Closing the window from above: the molecule C₃H₇N (SMILES CC1CN1), in the valence orbitals of 6-31G

The molecule C₃H₇N (SMILES CC1CN1, with its heavy atoms numbered from the left). Its nuclei are fixed at these points, in Å:
C1 0.16 0.063 −1.513
C2 −0.502 0.021 −0.158
C3 0.147 0.644 1.016
N 0.033 −0.795 0.907
H5 1.244 0.057 −1.414
H6 −0.139 −0.799 −2.107
H7 −0.133 0.966 −2.046
H8 −1.587 0.023 −0.19
H9 1.115 1.115 0.886
H10 −0.463 1.088 1.79
H11 0.905 −1.257 0.666
We keep 24 electrons in 23 localized RHF/6-31G valence orbitals, freeze 8 core electrons and leave out everything beyond the span of the intrinsic atomic orbitals (built on a minimal ANO-RCC basis). Filled in Hartree–Fock: 1 = σ(C1–C2), 2 = σ(C1–H5), 3 = σ(C1–H6), 4 = σ(C1–H7), 5 = σ(C2–C3), 6 = σ(C2–N), 7 = σ(C2–H8), 8 = σ(C3–N), 9 = σ(C3–H9), 10 = σ(C3–H10), 11 = sp(N), 12 = σ(N–H11). Empty: 13 = σ*(C1–C2), 14 = σ*(C1–H5), 15 = σ*(C1–H6), 16 = σ*(C1–H7), 17 = σ*(C2–C3), 18 = σ*(C2–N), 19 = σ*(C2–H8), 20 = σ*(C3–N), 21 = σ*(C3–H9), 22 = σ*(C3–H10), 23 = σ*(N–H11).

H is the Hamiltonian in these orbitals, defined by its integrals rounded to doubles, and E₀ is its lowest singlet energy, in this finite basis and not the continuum. Energies are in millihartree, measured from the Hartree–Fock energy, rounded to −171.98759 hartree. Hartree–Fock means the solution that our iterations reach, which need not be the lowest. Bounds are proved, rounding errors included, and other numbers are only computed. The bounds are rounded outwards, and the windows between them come from the printed numbers. A solve can stop short of its optimum, usually by under 0.1 millihartree, so two solves of the same program can differ slightly.

The energy of any singlet is an upper bound on E₀. There are C(23,12)·C(23,12) ≈ 1.8×10¹² determinants with S_z = 0, so we use selected configuration interaction. It repeatedly adds the configurations with the largest second-order energy per determinant, and diagonalizes again. A configuration holds every determinant with given orbital occupations, so the spin can be made exact. We then round the coefficients to integers that keep it exact, and sum the density matrices in integer arithmetic.

To gauge the correlation, we look at some of the strongest pair excitations, which move both electrons of a filled orbital i to an empty one a. Each couples to Hartree–Fock by K = (ia|ia) and lies Δ above it, so mixing in that one alone changes the energy by Δ/2 − √(Δ²/4 + K²).
Pair excitations: σ(C3–N) → σ*(C3–N) has K = 168 and Δ = 1754, which give −15.9; σ(C2–N) → σ*(C2–N) has K = 169 and Δ = 1791, which give −15.8; σ(N–H11) → σ*(N–H11) has K = 173 and Δ = 1900, which give −15.6.

How fast the energy converges depends on the orbitals, so we try several kinds at equal size, drop the worst as we go, and grow the rest. Canonical orbitals diagonalize the Fock matrix, and MP2 natural orbitals diagonalize MP2's density matrix, in both cases without mixing orbitals of different Hartree–Fock occupation. The plain natural orbitals diagonalize the whole one-electron density matrix from a rough solve of the lower-bound program in the row “T2′ in full” below. We first grow two or more small pilot states, from starting points that the rough solve suggests. In each kind of orbitals we then start from the configurations nearest the occupations of the most promising pilot. If those configurations hold more than one low state, we try up to five and keep the best. The correction is that of second-order perturbation theory, and is no bound. Where a second-order correction has too many terms to sum, we estimate it from a random sample of them.

With about 3,000 determinants:
orbitals | weight of the leading configuration | E₀ ≤ | correction | their sum
canonical | 0.92 | −170.00 | −82.30 | −252.30
MP2 natural | 0.91 | −192.23 | −60.32 | −252.55
natural | 0.92 | −176.35 | −73.89 | −250.24
localized | 0.88 | −245.69 | −17.78 | −263.47

With about 20,000 determinants:
orbitals | weight of the leading configuration | E₀ ≤ | correction | their sum
canonical | 0.90 | −235.23 | −25.71 | −260.94
MP2 natural | 0.90 | −237.41 | −24.30 | −261.71
natural | 0.90 | −236.33 | −24.68 | −261.01
localized | 0.87 | −257.22 | −6.71 | −263.93
We drop the canonical orbitals.

With about 60,000 determinants:
orbitals | weight of the leading configuration | E₀ ≤ | correction | their sum
MP2 natural | 0.89 | −243.18 | −19.51 | −262.69
natural | 0.89 | −241.38 | −21.53 | −262.91
localized | 0.87 | −260.37 | −4.17 | −264.54
We drop the natural orbitals.

With about 300,000 determinants:
orbitals | weight of the leading configuration | E₀ ≤ | correction | their sum
MP2 natural | 0.88 | −249.17 | −14.79 | −263.96
localized | 0.87 | −262.86 | −1.92 | −264.78

With about 1 million determinants:
orbitals | weight of the leading configuration | E₀ ≤ | correction | their sum
MP2 natural | 0.88 | −254.04 | −9.45 | −263.49
localized | 0.87 | −263.89 | −0.93 | −264.82

The best so far is −263.89, in localized orbitals. Extrapolating their last two energies linearly to zero correction suggests E₀ ≈ −263.89 − 0.93·1.03/0.99 = −264.86.

In a last round we aim for about 3 million determinants, but both states fall more than 20% short. The MP2 natural orbitals give E₀ ≤ −257.12 with about 2.1 million, and the localized orbitals give E₀ ≤ −264.30 with about 2.1 million.

To see which configurations matter, we also grow a small state in the localized orbitals. It starts in the same way, but from the occupations of the best state in the last table. With about 25,000 determinants it gives E₀ ≤ −257.95, and second-order perturbation theory would lower its energy by 6.0. Here are some of its leading configurations, listing at most twelve double excitations, where ² marks two electrons.
configuration | weight
Hartree–Fock | 0.87
σ(C1–H6)² → σ*(C1–H6)² | 0.0072
σ(C1–H5)² → σ*(C1–H5)² | 0.0071
σ(N–H11)² → σ*(N–H11)² | 0.0069
σ(C2–N)² → σ*(C2–N)² | 0.0069
σ(C2–H8)² → σ*(C2–H8)² | 0.0068
σ(C3–H10)² → σ*(C3–H10)² | 0.0068
σ(C3–H9)² → σ*(C3–H9)² | 0.0067
σ(C1–C2)² → σ*(C1–C2)² | 0.0055
σ(C2–N), σ(C3–N) → σ*(C2–N), σ*(C3–N) | 0.0029
σ(C2–C3), σ(C3–N) → σ*(C2–C3), σ*(C3–N) | 0.0022
σ(C2–C3), σ(C2–N) → σ*(C2–C3), σ*(C2–N) | 0.0021
σ(C3–N), σ(N–H11) → σ*(C3–N), σ*(N–H11) | 0.0014
σ(C2–C3)², σ(C3–N)² → σ*(C2–C3)², σ*(C3–N)² | 8.0×10⁻⁵
σ(C2–C3)², σ(C2–N)² → σ*(C2–C3)², σ*(C2–N)² | 7.6×10⁻⁵
σ(C2–N)², σ(N–H11)² → σ*(C2–N)², σ*(N–H11)² | 6.8×10⁻⁵
σ(C1–H6)², σ(C1–H7)² → σ*(C1–H6)², σ*(C1–H7)² | 6.7×10⁻⁵
σ(C1–H5)², σ(C1–H7)² → σ*(C1–H5)², σ*(C1–H7)² | 6.6×10⁻⁵
By the number of electrons moved from their Hartree–Fock orbitals:
electrons moved | determinants | weight
0 | 1 | 0.8733
1 | 122 | 3.0×10⁻⁴
2 | 9,600 | 0.1199
3 | 2,200 | 2.9×10⁻⁴
4 | 13,000 | 0.0061
6 | 484 | 9.3×10⁻⁵

Only a lower bound can prove how near we are to E₀.

A lower bound L comes from a semidefinite program that writes H − L as a sum of squares, plus terms that vanish at this electron number and spin. The P, Q and G conditions supply the squares O†O in which O is a sum of terms a_p a_q (P), of terms a†_p a†_q (Q), or of terms a†_p a_q and a constant (G). The T2′ condition supplies (C + u)†(C + u) + (C + v)(C + v)†, whose three-body parts cancel. Here C is a sum of cubic terms a†_p a_q a_r, and u and v are sums of single annihilators. We use the doublet part of T2′, in which C has spin ½ and is a sum of terms E_pq a_r, where E_pq = a†_p↑ a_q↑ + a†_p↓ a_q↓. The dual program minimizes the energy over one- and two-electron density matrices that give the vanishing terms a zero mean and no allowed square a negative one. No real state need have these relaxed density matrices. A square's mean is a quadratic form in its coefficients, so each condition says that this form's matrix has no negative eigenvalue. To write it, we normal-order the terms with respect to Hartree–Fock, and count distinct products of spin-orbital operators as orthonormal.

In the tables of lower bounds, each row adds its own conditions to P, Q and G. Before the bound comes the lowest eigenvalue of the added matrix at the relaxed density matrices of P, Q and G, in thousandths. A negative eigenvalue is a violation, and any above −0.05 is shown as 0.
conditions | T2′ triples | lowest eigenvalue | E₀ ≥ | window
P, Q and G alone | 0 | – | −364.16 | 99.86
T2′ in full | 12167 | −45.3 | −267.13 | 2.83
So −267.13 ≤ E₀ ≤ −264.30. If the extrapolation is right, 0.56 of that window is the trial state's error and 2.27 the lower bound's.